# Aronszajn's intermediate Hamiltonians, which keep a few squares of a positive perturbation: one Si–C π bond and one Si–H σ bond of the molecule CC=[SiH2] with its C2–Si bond stretched to 2.95 Å

The molecule C₂H₆Si (SMILES CC=[SiH2], with its heavy atoms numbered from the left), with its C2–Si bond stretched from 1.75 to 2.95 Å. Bond lengths in Å: Si–H9 1.46. We keep 4 electrons in 4 localized RHF/6-31G orbitals, and freeze the other 28. Filled in the mean field: 1 = σ(Si–H9), 2 = π(C2–Si). Empty: 3 = π*(C2–Si), 4 = σ*(Si–H9). The exchange integrals (pq|pq) listed below are rounded up, to keep the repulsion positive.

H = Σ h_pq E_pq + ½ Σ (pq|rs) (E_pq E_rs − δ_qr E_ps), where E_pq = a†_p↑ a_q↑ + a†_p↓ a_q↓. It is defined by these rounded integrals, in millihartree, with h_pq = h_qp and (pq|rs) = (qp|rs) = (rs|pq). Any others are zero.
h11 = −1538, h22 = −947, h33 = −944, h44 = −881, h14 = 45, h23 = 71
(11|11) = 551, (11|22) = 210, (11|33) = 247, (11|44) = 494, (22|22) = 313, (22|33) = 309, (22|44) = 214, (33|33) = 321, (33|44) = 250, (44|44) = 482
(12|12) = 9, (13|13) = 15, (14|14) = 124, (23|23) = 137, (24|24) = 8, (34|34) = 13
(11|14) = −86, (11|23) = −76, (22|14) = 24, (22|23) = 71, (33|14) = 31, (33|23) = 38, (44|14) = −81, (44|23) = −76
(12|13) = −10, (12|24) = 7, (12|34) = −9, (13|24) = −9, (13|34) = 12, (14|23) = −12, (24|34) = −9

Proved bounds are rounded outwards, and the gaps between them come from the printed numbers. Means, estimates and other approximate numbers below are rounded one at a time, so a list of them can miss its exact total in the last digit, and one that shows as zero may just be small.

Let E be the lowest energy of 4 electrons in a singlet. The plan is to write H = B + V, where B's spectrum is known and V is positive, and then to keep just enough of V. We use the whole space to decide what to keep. But the proof needs V's action on only a few states, so it also works when there are infinitely many, provided that B has only finitely many levels, and no continuum, below E. Write n1 = E_11, T12 = E_12 + E_21 and so on.

## A trial state

H is small enough to diagonalize numerically, so we use the ground state and its energy to choose a short trial state, allowing up to nine configurations and 30 determinants in all. For an upper bound, mix these configurations, where |2↑↓0⟩ means a†_1↑ a†_1↓ a†_2↑ a†_3↓ acting on the vacuum, and so on:
φ1 = |2200⟩
φ2 = |2020⟩
φ3 = |0202⟩
φ4 = |0022⟩
φ5 = |2↑↓0⟩ − |2↓↑0⟩
φ6 = |↑↑↓↓⟩ + |↑↓↑↓⟩ − 2|↑↓↓↑⟩ − 2|↓↑↑↓⟩ + |↓↑↓↑⟩ + |↓↓↑↑⟩
The determinant |2200⟩ has the energy −2·1538 − 2·947 + 551 + 313 + 4·210 − 2·9 = −3284. By the Slater–Condon rules, the lower triangle of ⟨φi|H + 3284|φj⟩ is
φ1: 0
φ2: 137, 150
φ3: 124, 0, 1263
φ4: 0, 124, 137, 1411
φ5: 0, −66, 0, 0, 408
φ6: 54, −54, −54, 54, −30, 5514
Take ψ = 200 φ1 − 122 φ2 − 20 φ3 + 12 φ4 − 14 φ5 − 3 φ6. Then ⟨ψ|H + 3284|ψ⟩ = −5378526 and ⟨ψ|ψ⟩ = 55928, so E ≤ −3284 − 5378526/55928 ≤ −3380.1.

## Choosing the solvable part

Taking V to be the whole repulsion would leave a lowest energy of about −5115, which is far too low. So put only the repulsion of the density's fluctuation into V. That is ½ Σ (pq|rs) δE_pq δE_rs, with each δE measured from its mean in φ1, and an exact Cholesky factorization shows that it is a sum of squares. What it leaves of H is
−2568 − 365.5 n1 − 134.5 n2 − 75 n3 + 221.5 n4 − 5 T14 + 16 T23
Squaring a_p ± a_q and its adjoint bounds each ±T_pq by n_p + n_q, by 4 − n_p − n_q, and so by 2. Use the first if φ1 has fewer than two electrons in p and q, the second if it has more, and otherwise 2. Putting those squares into V too leaves
B = −2610 − 365.5 n1 − 134.5 n2 − 75 n3 + 221.5 n4

From here on, measure energies from −3284, so that the upper bound from ψ is −96.1. With the occupations written in a row, the lowest of B's 20 singlet levels are
−326 for 2200, −266.5 for 2110, −207 for 2020, −35.5 for 1210, 24 for 1120, 30 for 2101
Each square that we keep will have rank one, so adding it to B can lift only one level past a given energy. So a tight bound needs a square for each level of B below E. If no level lies between E and the energy of ψ, that is three squares.

## Keeping one square

Since V = H − B is positive, the Cauchy–Schwarz inequality gives V ≥ V|ψ⟩⟨ψ|V/⟨ψ|V|ψ⟩. More generally, for several states u,
V ≥ Σ V|u_j⟩ (S⁻¹)_jk ⟨u_k|V, with S_jk = ⟨u_j|V|u_k⟩,
because the difference is (1 − R)† V (1 − R), for R = Σ |u_j⟩ (S⁻¹)_jk ⟨u_k|V. Call B plus the right-hand side H′. It acts on each u just as H does, so it is best to start with a good trial state.
For the normalized ψ, V has a mean of about 185, and Vψ has a length of about 225, with 74% of its weight on 2200, 12% on 0202, 6.5% on 2020 and 5.7% on 0022, leaving out any smaller parts.

The lowest levels of H′ are now about −267.1, −225.0 and −96.6. In its lowest state, the part of V that has been left out has a mean of about 465.7.

## The second square

Let w be the lowest state of H′, normalized, and V′ the part of V that is left out. Adding a state χ to the u raises the energy of w by ⟨χ|V′|w⟩²/⟨χ|V′|χ⟩, but the lowest level can't rise past the present second one. For each new square, we evaluate that formula for every configuration of up to six determinants that the u don't already span. The leading candidates are those in the top three, either by that formula or by their weight in w. Here are the leading candidates out of 20 configurations, with computed values.

|2200⟩: weight 0.016 in w, raises its energy by 12.0, new lowest level −266.0
|2↑↓0⟩ − |2↓↑0⟩: weight 0.983 in w, raises its energy by 461.5, new lowest level −226.3
|2020⟩: weight 0.001 in w, raises its energy by 0.5, new lowest level −267.0
|0↑↓2⟩ − |0↓↑2⟩: weight 0.000 in w, raises its energy by 27.4, new lowest level −248.8

Take χ1 = |2↑↓0⟩ − |2↓↑0⟩. For the normalized χ1, V has a mean of about 471, and Vχ1 has a length of about 490, with 92% of its weight on 2110 and 6.4% on 0112, leaving out any smaller parts.

The lowest levels of H′ are now about −226.3, −96.6 and −35.5. In its lowest state, the part of V that has been left out has a mean of about 450.4.

## The third square

|2200⟩: weight 0.277 in w, raises its energy by 441.8, new lowest level −96.6
|2020⟩: weight 0.714 in w, raises its energy by 450.0, new lowest level −96.6
|0202⟩: weight 0.000 in w, raises its energy by 3.8, new lowest level −223.6
|0022⟩: weight 0.000 in w, raises its energy by 34.7, new lowest level −202.1

Take χ2 = |2020⟩. For the normalized χ2, V has a mean of about 357, and Vχ2 has a length of about 406, with 77% of its weight on 2020, 11% on 2200 and 9.3% on 0022, leaving out any smaller parts.

The lowest levels of H′ are now about −96.6, −35.5 and 24.0. In its lowest state, the part of V that has been left out has a mean of about 0.5.
The lowest level is now within about 12% of the upper bound, which is our rule for stopping.

## Proving the bound

Completing squares in two different orders shows that the number of levels of H′ below L is the number of levels of B below L, less the number of negative eigenvalues of the Weinstein–Aronszajn matrix
W_jk = S_jk + ⟨u_j|V (B − L)⁻¹ V|u_k⟩.
Take L = −96.6, which has three levels of B below it. With the states as written, and not normalized, the lower triangle of W is about
ψ: −2806
χ1: 245, −1669
χ2: 400, 330, −876
Gaussian elimination in exact arithmetic, on the unrounded matrix, gives pivots of about −2806, −1648 and −738, of which three are negative. So H′ has no level below L, and E ≥ −3284 − 96.6 = −3380.6.

## Result

So −3380.6 ≤ E ≤ −3380.1 is proved for this Hamiltonian. The window is 0.5 millihartree wide, against the 96.1 by which the upper bound lies below the mean-field determinant. Diagonalizing in floating point gives E ≈ −3380.4, which isn't part of the proof.

# The same method for 4 electrons in 4 orbitals of the molecule BFH₂O (SMILES OBF) with its H4–O–B–F dihedral at 120°

The molecule BFH₂O (SMILES OBF), turned about its O–B bond so that the dihedral H4–O–B–F is 120° (from 0°). Bond lengths in Å: B–H5 1.17. We keep 4 electrons in 4 localized RHF/cc-pVDZ orbitals, and freeze the other 20. Filled in the mean field: 1 = σ(B–H5), 2 = p(O). Empty: 3 = p(B), 4 = σ*(B–H5). The exchange integrals (pq|pq) listed below are rounded up, to keep the repulsion positive.

H = Σ h_pq E_pq + ½ Σ (pq|rs) (E_pq E_rs − δ_qr E_ps), where E_pq = a†_p↑ a_q↑ + a†_p↓ a_q↓. It is defined by these rounded integrals, in units of 10 millihartree, with h_pq = h_qp and (pq|rs) = (qp|rs) = (rs|pq). Any others are zero.
h11 = −180, h22 = −182, h33 = −126, h44 = −95, h12 = 5, h14 = −4, h23 = −3, h24 = −2
(11|11) = 65, (11|22) = 27, (11|33) = 41, (11|44) = 59, (22|22) = 73, (22|33) = 36, (22|44) = 30, (33|33) = 48, (33|44) = 42, (44|44) = 59
(12|12) = 1, (13|13) = 4, (14|14) = 14, (23|23) = 2, (24|24) = 2, (34|34) = 4
(11|12) = 1, (11|14) = −4, (11|23) = −2, (11|24) = −2, (22|12) = −1, (22|14) = 4, (22|23) = 6, (22|24) = 6, (33|14) = 8, (33|23) = −1, (44|12) = 1, (44|14) = −3, (44|23) = −2, (44|24) = −2
(12|14) = −1, (13|34) = 3, (14|23) = −1, (14|24) = 1, (23|24) = 1

Let E be the lowest energy of 4 electrons in a singlet.

## A trial state

H is small enough to diagonalize numerically, so we use the ground state and its energy to choose a short trial state, allowing up to nine configurations and 30 determinants in all. For an upper bound, mix these configurations, where |2↑↓0⟩ means a†_1↑ a†_1↓ a†_2↑ a†_3↓ acting on the vacuum, and so on:
φ1 = |2200⟩
φ2 = |0202⟩
φ3 = |0220⟩
φ4 = |2↑↓0⟩ − |2↓↑0⟩
φ5 = |↑↓02⟩ − |↓↑02⟩
φ6 = |↑↑↓↓⟩ − |↑↓↑↓⟩ − |↓↑↓↑⟩ + |↓↓↑↑⟩
φ7 = |2↑0↓⟩ − |2↓0↑⟩
φ8 = |2020⟩
φ9 = |2002⟩
The determinant |2200⟩ has the energy −2·180 − 2·182 + 65 + 73 + 4·27 − 2·1 = −480. By the Slater–Condon rules, the lower triangle of ⟨φi|H + 480|φj⟩ is
φ1: 0
φ2: 14, 174
φ3: 4, 4, 125
φ4: −2, 0, 0, 92
φ5: −2, 10, 0, 0, 354
φ6: −4, −4, 0, 10, −2, 570
φ7: 2, 2, 0, 2, 14, 0, 194
φ8: 2, 0, 1, −16, 0, −4, 0, 137
φ9: 2, 1, 0, 0, 14, 0, −14, 4, 262
Take ψ = 200 φ1 − 16 φ2 − 6 φ3 + 4 φ4 + 2 φ5 + φ6 − 2 φ7 − 2 φ8 − 2 φ9. Then ⟨ψ|H + 480|ψ⟩ = −55046 and ⟨ψ|ψ⟩ = 40352, so E ≤ −480 − 55046/40352 ≤ −481.36.

## Choosing the solvable part

Taking V to be the whole repulsion would leave a lowest energy of about −725, which is far too low. So put only the repulsion of the density's fluctuation into V. That is ½ Σ (pq|rs) δE_pq δE_rs, with each δE measured from its mean in φ1, and an exact Cholesky factorization shows that it is a sum of squares. What it leaves of H is
−384 − 38 n1 − 21 n2 − n3 + 43.5 n4 + 4.5 T12 − 2 T14 + 2.5 T23 + 4.5 T24 − 0.5 T34
Squaring a_p ± a_q and its adjoint bounds each ±T_pq by n_p + n_q, by 4 − n_p − n_q, and so by 2. Use the first if φ1 has fewer than two electrons in p and q, the second if it has more, and otherwise 2. Putting those squares into V too leaves
B = −420 − 33.5 n1 − 16.5 n2 − 1.5 n3 + 43 n4

From here on, measure energies from −480, so that the upper bound from ψ is −1.36. With the occupations written in a row, the lowest of B's 20 singlet levels are
−40 for 2200, −25 for 2110, −10 for 2020, −8 for 1210, 7 for 1120, 19.5 for 2101, 24 for 0220
Each square that we keep will have rank one, so adding it to B can lift only one level past a given energy. So a tight bound needs a square for each level of B below E. If no level lies between E and the energy of ψ, that is four squares.

## Keeping one square

For the normalized ψ, V has a mean of about 37.5, and Vψ has a length of about 39.6, with 94% of its weight on 2200 and 5.2% on 0202, leaving out any smaller parts.

The lowest levels of H′ are now about −25.01, −10.00 and −8.00. In its lowest state, the part of V that has been left out has a mean of about 71.05.

## The second square

Here are the leading candidates out of 20 configurations, with computed values.

|2200⟩: weight 0.001 in w, raises its energy by 7.74, new lowest level −21.65
|2↑↓0⟩ − |2↓↑0⟩: weight 0.999 in w, raises its energy by 71.05, new lowest level −10.49
|0202⟩: weight 0.000 in w, raises its energy by 0.00, new lowest level −25.01
|0↑↓2⟩ − |0↓↑2⟩: weight 0.000 in w, raises its energy by 2.20, new lowest level −23.64

Take χ1 = |2↑↓0⟩ − |2↓↑0⟩. For the normalized χ1, V has a mean of about 71.0, and Vχ1 has a length of about 73.9, with 92% of its weight on 2110, 3.6% on 0112 and 2.3% on 2020, leaving out any smaller parts.

The lowest levels of H′ are now about −10.49, −8.09 and −1.43. In its lowest state, the part of V that has been left out has a mean of about 138.29.

## The third square

|2200⟩: weight 0.000 in w, raises its energy by 4.10, new lowest level −8.64
|2020⟩: weight 0.951 in w, raises its energy by 137.88, new lowest level −8.12
|↑2↓0⟩ − |↓2↑0⟩: weight 0.007 in w, raises its energy by 0.29, new lowest level −10.48
|0022⟩: weight 0.000 in w, raises its energy by 1.16, new lowest level −9.93

Take χ2 = |2020⟩. For the normalized χ2, V has a mean of about 147.0, and Vχ2 has a length of about 148.6, with 98% of its weight on 2020, leaving out any smaller parts.

The lowest levels of H′ are now about −8.12, −1.43 and 6.93. In its lowest state, the part of V that has been left out has a mean of about 58.07.

## The fourth square

|2200⟩: weight 0.000 in w, raises its energy by 0.00, new lowest level −8.12
|↑2↓0⟩ − |↓2↑0⟩: weight 0.991 in w, raises its energy by 58.07, new lowest level −1.44
|↑↓↑↓⟩ − |↑↓↓↑⟩ − |↓↑↑↓⟩ + |↓↑↓↑⟩: weight 0.000 in w, raises its energy by 0.12, new lowest level −8.06
|02↑↓⟩ − |02↓↑⟩: weight 0.000 in w, raises its energy by 3.06, new lowest level −6.58
|0↑↓2⟩ − |0↓↑2⟩: weight 0.000 in w, raises its energy by 0.00, new lowest level −8.12

Take χ3 = |↑2↓0⟩ − |↓2↑0⟩. For the normalized χ3, V has a mean of about 59.0, and Vχ3 has a length of about 61.3, with 93% of its weight on 1210 and 6.0% on 0211, leaving out any smaller parts.

The lowest levels of H′ are now about −1.44, 6.93 and 19.48. In its lowest state, the part of V that has been left out has a mean of about 0.29.
The lowest level is now within about 12% of the upper bound, which is our rule for stopping.

## Proving the bound

Take L = −1.44, which has four levels of B below it. With the states as written, and not normalized, the lower triangle of W is about
ψ: −596
χ1: −39.2, −318
χ2: −744, 307, −2372
χ3: 394, 111, −3.53, −938
Gaussian elimination in exact arithmetic, on the unrounded matrix, gives pivots of about −596, −315, −1041 and −502, of which four are negative. So H′ has no level below L, and E ≥ −480 − 1.44 = −481.44.

## Result

So −481.44 ≤ E ≤ −481.36 is proved for this Hamiltonian. The window is 0.08 wide (about 0.80 millihartree), against the 1.36 by which the upper bound lies below the mean-field determinant. Diagonalizing in floating point gives E ≈ −481.38, which isn't part of the proof.

# The same method for 5 electrons in 5 orbitals of MgN at 4.60 Å

MgN, with its nuclei 4.60 Å apart along z. We keep 5 electrons in 5 localized ROHF/cc-pVDZ orbitals of the quartet, and freeze the other 14. Filled in the mean field: 1 = s(Mg). Half filled: 2 = px(N), 3 = py(N), 4 = pz(N). Empty: 5 = py(Mg). The exchange integrals (pq|pq) listed below are rounded up, to keep the repulsion positive.

H = Σ h_pq E_pq + ½ Σ (pq|rs) (E_pq E_rs − δ_qr E_ps), where E_pq = a†_p↑ a_q↑ + a†_p↓ a_q↓. It is defined by these rounded integrals, in units of 10 millihartree, with h_pq = h_qp and (pq|rs) = (qp|rs) = (rs|pq). Any others are zero.
h11 = −88, h22 = −199, h33 = −199, h44 = −199, h55 = −71, h14 = 3, h35 = 1
(11|11) = 28, (11|22) = 11, (11|33) = 11, (11|44) = 12, (11|55) = 25, (22|22) = 71, (22|33) = 63, (22|44) = 63, (22|55) = 11, (33|33) = 71, (33|44) = 63, (33|55) = 11, (44|44) = 70, (44|55) = 11, (55|55) = 25
(14|14) = 1, (15|15) = 6, (23|23) = 4, (24|24) = 4, (34|34) = 4, (35|35) = 1
(22|14) = −1, (33|14) = −1, (33|35) = −1, (44|14) = −1

Let E be the lowest energy of 5 electrons in a quartet.

## A trial state

H is small enough to diagonalize numerically, so we use the ground state and its energy to choose a short trial state, allowing up to nine configurations and 30 determinants in all. For an upper bound, mix these configurations, where |2↑↑↑0⟩ means a†_1↑ a†_1↓ a†_2↑ a†_3↑ a†_4↑ acting on the vacuum, and so on:
φ1 = |2↑↑↑0⟩
φ2 = |0↑↑↑2⟩
The determinant |2↑↑↑0⟩ has the energy −2·88 − 199 − 199 − 199 + 28 + 2·11 + 2·11 + 2·12 + 63 + 63 + 63 − 1 − 4 − 4 − 4 = −501. By the Slater–Condon rules, the lower triangle of ⟨φi|H + 501|φj⟩ is
φ1: 0
φ2: 6, 29
Take ψ = 10 φ1 − 2 φ2. Then ⟨ψ|H + 501|ψ⟩ = −124 and ⟨ψ|ψ⟩ = 104, so E ≤ −501 − 124/104 ≤ −502.19.

## Choosing the solvable part

Taking V to be the whole repulsion would leave a lowest energy of about −884, which is far too low. So put only the repulsion of the density's fluctuation into V. That is ½ Σ (pq|rs) δE_pq δE_rs, with each δE measured from its mean in φ1, and an exact Cholesky factorization shows that it is a sum of squares. What it leaves of H is
−419 − 15.5 n1 − 19.5 n2 − 20 n3 − 18.5 n4 − 4 n5 + 0.5 T14 + 0.5 T35
Squaring a_p ± a_q and its adjoint bounds each ±T_pq by n_p + n_q, by 4 − n_p − n_q, and so by 2. Use the first if φ1 has fewer than two electrons in p and q, the second if it has more, and otherwise 2. Putting those squares into V too leaves
B = −421 − 15 n1 − 19.5 n2 − 20.5 n3 − 18 n4 − 4.5 n5

From here on, measure energies from −501, so that the upper bound from ψ is −1.19. With the occupations written in a row, the lowest of B's 24 quartet levels are
−13.5 for 11210, −12.5 for 12110, −11 for 11120, −8 for 21110, −3 for 01211, −2 for 02111, −0.5 for 01121, 0 for 11201, 1 for 12101
Each square that we keep will have rank one, so adding it to B can lift only one level past a given energy. So a tight bound needs a square for each level of B below E. If no level lies between E and the energy of ψ, that is six squares.

## Keeping one square

For the normalized ψ, V has a mean of about 6.0, and Vψ has a length of about 7.3, with 84% of its weight on 21110, 14% on 01112 and 1.8% on 21011, leaving out any smaller parts.

The lowest levels of H′ are now about −13.50, −12.50 and −11.00. In its lowest state, the part of V that has been left out has a mean of about 48.50.

## The second square

Here are the leading candidates out of 24 configurations, with computed values.

|2↑↑↑0⟩: weight 0.000 in w, raises its energy by 0.00, new lowest level −13.50
|2↑↑0↑⟩: weight 0.000 in w, raises its energy by 0.00, new lowest level −13.50
|↑↑2↑0⟩: weight 1.000 in w, raises its energy by 48.50, new lowest level −12.50
|↑↑0↑2⟩: weight 0.000 in w, raises its energy by 0.02, new lowest level −13.49

Take χ1 = |↑↑2↑0⟩. For the normalized χ1, V has a mean of about 48.5, and Vχ1 has a length of about 48.5, with 99.96% of its weight on 11210, leaving out any smaller parts.

The lowest levels of H′ are now about −12.50, −11.00 and −3.00. In its lowest state, the part of V that has been left out has a mean of about 47.50.

## The third square

|2↑↑↑0⟩: weight 0.000 in w, raises its energy by 0.00, new lowest level −12.50
|2↑↑0↑⟩: weight 0.000 in w, raises its energy by 0.00, new lowest level −12.50
|↑2↑↑0⟩: weight 1.000 in w, raises its energy by 47.50, new lowest level −11.00
|↑20↑↑⟩: weight 0.000 in w, raises its energy by 0.05, new lowest level −12.48

Take χ2 = |↑2↑↑0⟩. For the normalized χ2, V has a mean of about 47.5, and Vχ2 has a length of about 47.5, with 99.96% of its weight on 12110, leaving out any smaller parts.

The lowest levels of H′ are now about −11.00, −3.00 and −2.00. In its lowest state, the part of V that has been left out has a mean of about 46.00.

## The fourth square

|2↑↑↑0⟩: weight 0.000 in w, raises its energy by 0.00, new lowest level −11.00
|2↑↑0↑⟩: weight 0.000 in w, raises its energy by 0.00, new lowest level −11.00
|↑↑↑20⟩: weight 1.000 in w, raises its energy by 46.00, new lowest level −3.00
|↑↑02↑⟩: weight 0.000 in w, raises its energy by 0.06, new lowest level −10.97

Take χ3 = |↑↑↑20⟩. For the normalized χ3, V has a mean of about 46.0, and Vχ3 has a length of about 46.0, with 99.95% of its weight on 11120, leaving out any smaller parts.

The lowest levels of H′ are now about −3.00, −2.00 and −1.30. In its lowest state, the part of V that has been left out has a mean of about 54.00.

## The fifth square

|2↑↑↑0⟩: weight 0.000 in w, raises its energy by 0.00, new lowest level −3.00
|2↑↑0↑⟩: weight 0.000 in w, raises its energy by 0.00, new lowest level −3.00
|0↑2↑↑⟩: weight 1.000 in w, raises its energy by 54.00, new lowest level −2.00

Take χ4 = |0↑2↑↑⟩. For the normalized χ4, V has a mean of about 54.0, and Vχ4 has a length of about 54.0, with 100% of its weight on 01211, leaving out any smaller parts.

The lowest levels of H′ are now about −2.00, −1.30 and −0.50. In its lowest state, the part of V that has been left out has a mean of about 53.00.

## The sixth square

|2↑↑↑0⟩: weight 0.000 in w, raises its energy by 0.00, new lowest level −2.00
|2↑↑0↑⟩: weight 0.000 in w, raises its energy by 0.00, new lowest level −2.00
|02↑↑↑⟩: weight 1.000 in w, raises its energy by 53.00, new lowest level −1.30

Take χ5 = |02↑↑↑⟩. For the normalized χ5, V has a mean of about 53.0, and Vχ5 has a length of about 53.0, with 100% of its weight on 02111, leaving out any smaller parts.

The lowest levels of H′ are now about −1.30, −0.50 and 0.00. In its lowest state, the part of V that has been left out has a mean of about 0.50.
The lowest level is now within about 12% of the upper bound, which is our rule for stopping.

## Proving the bound

Take L = −1.3, which has six levels of B below it. With the states as written, and not normalized, the lower triangle of W is about
ψ: −0.340
χ1: 0, −144
χ2: 0, 0, −154
χ3: 0, 0, 0, −172
χ4: 0, 0, 0, 0, −1661
χ5: 0, 0, 0, 0, 0, −3960
Gaussian elimination in exact arithmetic, on the unrounded matrix, gives pivots of about −0.34, −144, −154, −172, −1661 and −3960, of which six are negative. So H′ has no level below L, and E ≥ −501 − 1.3 = −502.3.

## Result

So −502.30 ≤ E ≤ −502.19 is proved for this Hamiltonian. The window is 0.11 wide (about 1.1 millihartree), against the 1.19 by which the upper bound lies below the mean-field determinant. Diagonalizing in floating point gives E ≈ −502.21, which isn't part of the proof.

# The same method for two S–H σ bonds and one lone pair of the sulfonium ion with the three bonds at S each 8° out of plane

The sulfonium ion (H₃S⁺, SMILES [SH3+]), with the three bonds at S each 8° out of plane. Bond lengths in Å: S–H2, S–H3 1.36. We keep 6 electrons in 5 delocalized RHF/cc-pVDZ orbitals, named by their main parts, and freeze the other 12. Filled in the mean field: 1 = σ(S–H2) + σ(S–H3), 2 = σ(S–H2) − σ(S–H3), 3 = sp(S). Empty: 4 = σ*(S–H2) + σ*(S–H3), 5 = σ*(S–H2) − σ*(S–H3). The exchange integrals (pq|pq) listed below are rounded up, to keep the repulsion positive.

H = Σ h_pq E_pq + ½ Σ (pq|rs) (E_pq E_rs − δ_qr E_ps), where E_pq = a†_p↑ a_q↑ + a†_p↓ a_q↓. It is defined by these rounded integrals, in millihartree, with h_pq = h_qp and (pq|rs) = (qp|rs) = (rs|pq). Any others are zero.
h11 = −3376, h22 = −3017, h33 = −2781, h44 = −2345, h55 = −2265, h13 = −16, h14 = −284, h25 = −192, h34 = 19
(11|11) = 536, (11|22) = 485, (11|33) = 439, (11|44) = 458, (11|55) = 435, (22|22) = 485, (22|33) = 399, (22|44) = 440, (22|55) = 444, (33|33) = 485, (33|44) = 365, (33|55) = 385, (44|44) = 455, (44|55) = 422, (55|55) = 443
(12|12) = 147, (13|13) = 65, (14|14) = 81, (15|15) = 43, (23|23) = 22, (24|24) = 79, (25|25) = 89, (34|34) = 25, (35|35) = 22, (45|45) = 122
(11|13) = −5, (11|14) = 68, (11|25) = 23, (22|13) = −12, (22|14) = 15, (22|25) = 9, (22|34) = 4, (33|13) = 29, (33|14) = 71, (33|25) = 68, (33|34) = −9, (44|13) = −21, (44|14) = 10, (44|25) = −34, (44|34) = 6, (55|13) = −3, (55|25) = 3, (55|34) = 7
(12|15) = −11, (12|23) = −15, (12|24) = −68, (12|35) = 29, (12|45) = 108, (13|14) = 6, (13|25) = 20, (13|34) = 26, (14|25) = 58, (14|34) = −15, (15|23) = 12, (15|24) = 44, (15|35) = −2, (15|45) = −41, (23|24) = 13, (23|35) = 10, (23|45) = −19, (24|35) = −19, (24|45) = −86, (25|34) = −15, (35|45) = 24

Let E be the lowest energy of 6 electrons in a singlet.

## A trial state

H is small enough to diagonalize numerically, so we use the ground state and its energy to choose a short trial state, allowing up to nine configurations and 30 determinants in all. For an upper bound, mix these configurations, where |↑2↓20⟩ means a†_1↑ a†_2↑ a†_2↓ a†_3↓ a†_4↑ a†_4↓ acting on the vacuum, and so on:
φ1 = |22200⟩
φ2 = |↑↓2↑↓⟩ − |↑↓2↓↑⟩ − |↓↑2↑↓⟩ + |↓↑2↓↑⟩
φ3 = |20202⟩
φ4 = |20220⟩
φ5 = |02220⟩
φ6 = |2↑↓↑↓⟩ − |2↑↓↓↑⟩ − |2↓↑↑↓⟩ + |2↓↑↓↑⟩
φ7 = |02202⟩
φ8 = |↑2↓20⟩ − |↓2↑20⟩
φ9 = |22020⟩
The determinant |22200⟩ has the energy −2·3376 − 2·3017 − 2·2781 + 536 + 485 + 485 + 4·485 + 4·439 + 4·399 − 2·147 − 2·65 − 2·22 = −12018. By the Slater–Condon rules, the lower triangle of ⟨φi|H + 12018|φj⟩ is
φ1: 0
φ2: −204, 7148
φ3: 89, 316, 1414
φ4: 79, 344, 122, 1196
φ5: 81, 316, 0, 147, 1721
φ6: 68, −42, −46, −38, 0, 4734
φ7: 43, 344, 147, 0, 122, 0, 1951
φ8: 30, 46, 0, 30, −46, −316, 0, 2644
φ9: 25, 0, 0, 22, 65, −46, 0, −114, 936
Take ψ = 200 φ1 + 7 φ2 − 13 φ3 − 13 φ4 − 9 φ5 − 3 φ6 − 4 φ7 − 3 φ8 − 5 φ9. Then ⟨ψ|H + 12018|ψ⟩ = −1009175 and ⟨ψ|ψ⟩ = 40710, so E ≤ −12018 − 1009175/40710 ≤ −12042.7.

## Choosing the solvable part

Taking V to be the whole repulsion would leave a lowest energy of about −18588, which is far too low. So put only the repulsion of the density's fluctuation into V. That is ½ Σ (pq|rs) δE_pq δE_rs, with each δE measured from its mean in φ1, and an exact Cholesky factorization shows that it is a sum of squares. What it leaves of H is
−8304 − 892 n1 − 690 n2 − 444.5 n3 − 200 n4 − 96.5 n5 + 12 T13 + 26.5 T14 + 45.5 T25 − 11 T34
Squaring a_p ± a_q and its adjoint bounds each ±T_pq by n_p + n_q, by 4 − n_p − n_q, and so by 2. Use the first if φ1 has fewer than two electrons in p and q, the second if it has more, and otherwise 2. Putting those squares into V too leaves
B = −8518 − 880 n1 − 690 n2 − 432.5 n3 − 200 n4 − 96.5 n5

From here on, measure energies from −12018, so that the upper bound from ψ is −24.7. With the occupations written in a row, the lowest of B's 50 singlet levels are
−505 for 22200, −272.5 for 22110, −169 for 22101, −40 for 22020, −15 for 21210, 63.5 for 22011, 88.5 for 21201
Each square that we keep will have rank one, so adding it to B can lift only one level past a given energy. So a tight bound needs a square for each level of B below E. If no level lies between E and the energy of ψ, that is four squares.

## Keeping one square

For the normalized ψ, V has a mean of about 460, and Vψ has a length of about 487, with 96% of its weight on 22200 and 1.7% on 11211, leaving out any smaller parts.

The lowest levels of H′ are now about −272.5, −169.0 and −40.1. In its lowest state, the part of V that has been left out has a mean of about 660.3.

## The second square

Here are the leading candidates out of 50 configurations, with computed values.

|22200⟩: weight 0.000 in w, raises its energy by 1.1, new lowest level −272.0
|22↑↓0⟩ − |22↓↑0⟩: weight 1.000 in w, raises its energy by 660.3, new lowest level −169.0
|2↑↓↑↓⟩ − |2↑↓↓↑⟩ − |2↓↑↑↓⟩ + |2↓↑↓↑⟩: weight 0.000 in w, raises its energy by 22.9, new lowest level −263.5
|20↑↓2⟩ − |20↓↑2⟩: weight 0.000 in w, raises its energy by 9.5, new lowest level −267.3
|↑↓2↑↓⟩ − |↑↓2↓↑⟩ − |↓↑2↑↓⟩ + |↓↑2↓↑⟩: weight 0.000 in w, raises its energy by 0.5, new lowest level −272.3

Take χ1 = |22↑↓0⟩ − |22↓↑0⟩. For the normalized χ1, V has a mean of about 661, and Vχ1 has a length of about 695, with 90% of its weight on 22110, 4.1% on 21111, 1.6% on 12120 and 1.6% on 20112, leaving out any smaller parts.

The lowest levels of H′ are now about −169.0, −40.4 and −27.9. In its lowest state, the part of V that has been left out has a mean of about 644.0.

## The third square

|22200⟩: weight 0.000 in w, raises its energy by 0.0, new lowest level −169.0
|22↑0↓⟩ − |22↓0↑⟩: weight 1.000 in w, raises its energy by 644.0, new lowest level −40.4
|22020⟩: weight 0.000 in w, raises its energy by 0.0, new lowest level −169.0
|2↑↓20⟩ − |2↓↑20⟩: weight 0.000 in w, raises its energy by 9.4, new lowest level −166.0
|↑2↓↑↓⟩ − |↑2↓↓↑⟩ − |↓2↑↑↓⟩ + |↓2↑↓↑⟩: weight 0.000 in w, raises its energy by 9.8, new lowest level −165.2

Take χ2 = |22↑0↓⟩ − |22↓0↑⟩. For the normalized χ2, V has a mean of about 644, and Vχ2 has a length of about 678, with 90% of its weight on 22101, 2.1% on 12111 and 1.6% on 21120, leaving out any smaller parts.

The lowest levels of H′ are now about −40.4, −27.9 and −15.2. In its lowest state, the part of V that has been left out has a mean of about 968.9.

## The fourth square

|22200⟩: weight 0.007 in w, raises its energy by 55.9, new lowest level −28.0
|22020⟩: weight 0.990 in w, raises its energy by 968.8, new lowest level −28.0
|2↑02↓⟩ − |2↓02↑⟩: weight 0.000 in w, raises its energy by 21.3, new lowest level −33.4
|↑↓2↑↓⟩ − |↑↓2↓↑⟩ − |↓↑2↑↓⟩ + |↓↑2↓↑⟩: weight 0.000 in w, raises its energy by 0.0, new lowest level −40.4

Take χ3 = |22020⟩. For the normalized χ3, V has a mean of about 976, and Vχ3 has a length of about 1010, with 93% of its weight on 22020 and 2.3% on 21021, leaving out any smaller parts.

The lowest levels of H′ are now about −28.0, −15.2 and 62.0. In its lowest state, the part of V that has been left out has a mean of about 11.1.

## The fifth square

|22200⟩: weight 0.969 in w, raises its energy by 0.0, new lowest level −28.0
|22002⟩: weight 0.008 in w, raises its energy by 6.7, new lowest level −26.8
|2↑20↓⟩ − |2↓20↑⟩: weight 0.004 in w, raises its energy by 2.8, new lowest level −27.6
2|2↑↑↓↓⟩ − |2↑↓↑↓⟩ − |2↑↓↓↑⟩ − |2↓↑↑↓⟩ − |2↓↑↓↑⟩ + 2|2↓↓↑↑⟩: weight 0.001 in w, raises its energy by 0.7, new lowest level −27.8
|↑↓2↑↓⟩ − |↑↓2↓↑⟩ − |↓↑2↑↓⟩ + |↓↑2↓↑⟩: weight 0.006 in w, raises its energy by 0.1, new lowest level −28.0

Take χ4 = |22002⟩. For the normalized χ4, V has a mean of about 897, and Vχ4 has a length of about 933, with 93% of its weight on 22002, 1.7% on 22020 and 1.7% on 21021, leaving out any smaller parts.

The lowest levels of H′ are now about −26.8, −15.2 and 62.0. In its lowest state, the part of V that has been left out has a mean of about 4.7.
The lowest level is now within about 12% of the upper bound, which is our rule for stopping.

## Proving the bound

Take L = −26.8, which has four levels of B below it. With the states as written, and not normalized, the lower triangle of W is about
ψ: 36652
χ1: 4821, −2086
χ2: 0, 0, −4288
χ3: 16778, −2122, 0, −71031
χ4: 17534, −132.6, 0, −8370, 3979
Gaussian elimination in exact arithmetic, on the unrounded matrix, gives pivots of about 36652, −2720, −4288, −71823 and −42, of which four are negative. So H′ has no level below L, and E ≥ −12018 − 26.8 = −12044.8.

## Result

So −12044.8 ≤ E ≤ −12042.7 is proved for this Hamiltonian. The window is 2.1 millihartree wide, against the 24.7 by which the upper bound lies below the mean-field determinant. Diagonalizing in floating point gives E ≈ −12043.8, which isn't part of the proof.